A massless particle in a potential that changes its power in one dimension: local-energy bounds for a nonlocal operator

In the continuum in one dimension (ħ = c = 1), H = |p| + V(r), where |p| = √(−∇²), r = |x| and V = 0.5r²/√(1 + r²). Bound the lowest level E for even parity and odd parity. Gaps are relative to the kinetic energy.

Bounds are rounded outwards (lower ones down, upper ones up). Gaps come from the printed numbers.

Dividing out x turns the odd sector into the radial problem in D = 3 dimensions, and the even one has D = 1. The kernel of |p| is negative off the diagonal, so Barta's inequality survives: E ≥ inf L, with L = V + (|p|ψ)/ψ, for any positive ψ. Take ψ = z^h Q(z), with z = a²/(a² + r²), h = (D + 1)/2 and a polynomial Q. Since z^h is the Poisson kernel, |p| acts on it by a derivative in a, and further derivatives give |p|z^(h+j) = z^h Tⱼ(z)/a, with T₀ = 2hz − 1 and Tⱼ₊₁ = Tⱼ + [Tⱼ/2 − (1 − z)(hTⱼ + zTⱼ′)]/(h + j). For each number of terms, a is chosen anew and linear programs choose Q, which is rounded to integers, and interval arithmetic proves each infimum. The tables show L at a few radii, the Ritz upper bound from the same functions, and the gap between the two bounds.

For even parity, D = 1, and the recursion starts with T₀ = −1 + 2z, T₁ = −1/2 − 2z + 4z², T₂ = −3/8 − 3z/4 − 3z² + 6z³ and T₃ = −5/16 − z/2 − z² − 4z³ + 8z⁴.
- a = 1.5 and Q = 1 give L = V + (−2 + 4z)/3 ≥ 0.606, tightest at r ≈ 1.2. This ψ has ⟨|p|⟩ = 1/3 and ⟨V⟩ ≈ 0.36622.
- a = 2 and Q = 3 + 4z give L = V + (−5 − 2z + 16z²)/(2Q) ≥ 0.642, tightest at r ≈ 0 and 1.3.
- a = 2 and Q = 3 + 10z − 2z² give L = V + (−29 − 50z + 184z² − 48z³)/(8Q) ≥ 0.647, tightest at r ≈ 0 and 1.6.
- a = 2 and Q = 3 + 352z − 276z² + 107z³ give L = V + (−1743 − 8712z + 34064z² − 33344z³ + 13696z⁴)/(32Q) ≥ 0.6654, tightest at r ≈ 0 and 1.3.
- a = 2 and Q = 9 + 1022z − 543z² − 191z³ + 380z⁴ − 101z⁵ give L ≥ 0.6664, tightest at r ≈ 0 and 0.85.
terms | L(0.12) | L(0.4) | L(0.8) | L(1.5) | L(4) | lower | upper | gap | lower bound's time
1 | 0.665 | 0.652 | 0.621 | 0.624 | 1.438 | 0.606 | 0.6996 | 24% | 10 ms
2 | 0.644 | 0.649 | 0.650 | 0.649 | 1.314 | 0.642 | 0.6711 | 7.5% | 0.3 s
3 | 0.649 | 0.659 | 0.668 | 0.650 | 1.127 | 0.647 | 0.6679 | 5.4% | 0.3 s
4 | 0.6657 | 0.6667 | 0.6663 | 0.6657 | 0.7699 | 0.6654 | 0.66763 | 0.58% | 0.3 s
6 | 0.6666 | 0.6671 | 0.6664 | 0.6683 | 0.7297 | 0.6664 | 0.66761 | 0.31% | 0.5 s
With up to eight terms Ritz reaches 0.66761, which leaves a gap of 0.31% of the kinetic energy, itself about 0.387.

For odd parity, D = 3, and the recursion starts with T₀ = −1 + 4z, T₁ = −1/4 − 2z + 6z², T₂ = −1/8 − z/2 − 3z² + 8z³ and T₃ = −5/64 − z/4 − 3z²/4 − 4z³ + 10z⁴.
- a = 2 and Q = 1 give L = V + (−1 + 4z)/2 ≥ 1.391, tightest at r ≈ 1.8. This ψ has ⟨|p|⟩ = 3/4 and ⟨V⟩ ≈ 0.73037.
- a = 2.5 and Q = 1 + 3z give L = V + (−7 − 8z + 72z²)/(10Q) ≥ 1.42, tightest at r ≈ 2.0.
- a = 2 and Q = 3 + 32z − 44z² + 19z³ give L = V + (−447 − 2224z + 19824z² − 27392z³ + 12160z⁴)/(128Q) ≥ 1.441, tightest at r ≈ 0.89 and 2.3.
- a = 2.5 and Q = 1 + 141z + 572z² − 1209z³ + 901z⁴ − 218z⁵ give L ≥ 1.4535, tightest at r ≈ 0 and 1.3.
- With three terms the search removed under 15% of the error, so no bound is listed.
terms | L(0.3) | L(0.8) | L(1.5) | L(4) | L(8) | lower | upper | gap | lower bound's time
1 | 1.499 | 1.474 | 1.404 | 1.840 | 3.587 | 1.391 | 1.4804 | 11% | 10 ms
2 | 1.435 | 1.459 | 1.436 | 1.747 | 3.405 | 1.42 | 1.4594 | 4.9% | 0.3 s
4 | 1.483 | 1.442 | 1.454 | 1.641 | 3.120 | 1.441 | 1.4570 | 2.0% | 0.4 s
6 | 1.4562 | 1.4573 | 1.4543 | 1.5002 | 2.0199 | 1.4535 | 1.45681 | 0.41% | 0.5 s
With up to eight terms Ritz reaches 1.45681, which leaves a gap of 0.41% of the kinetic energy, itself about 0.811.

The step from even parity to odd parity is between 0.7858 and 0.7905.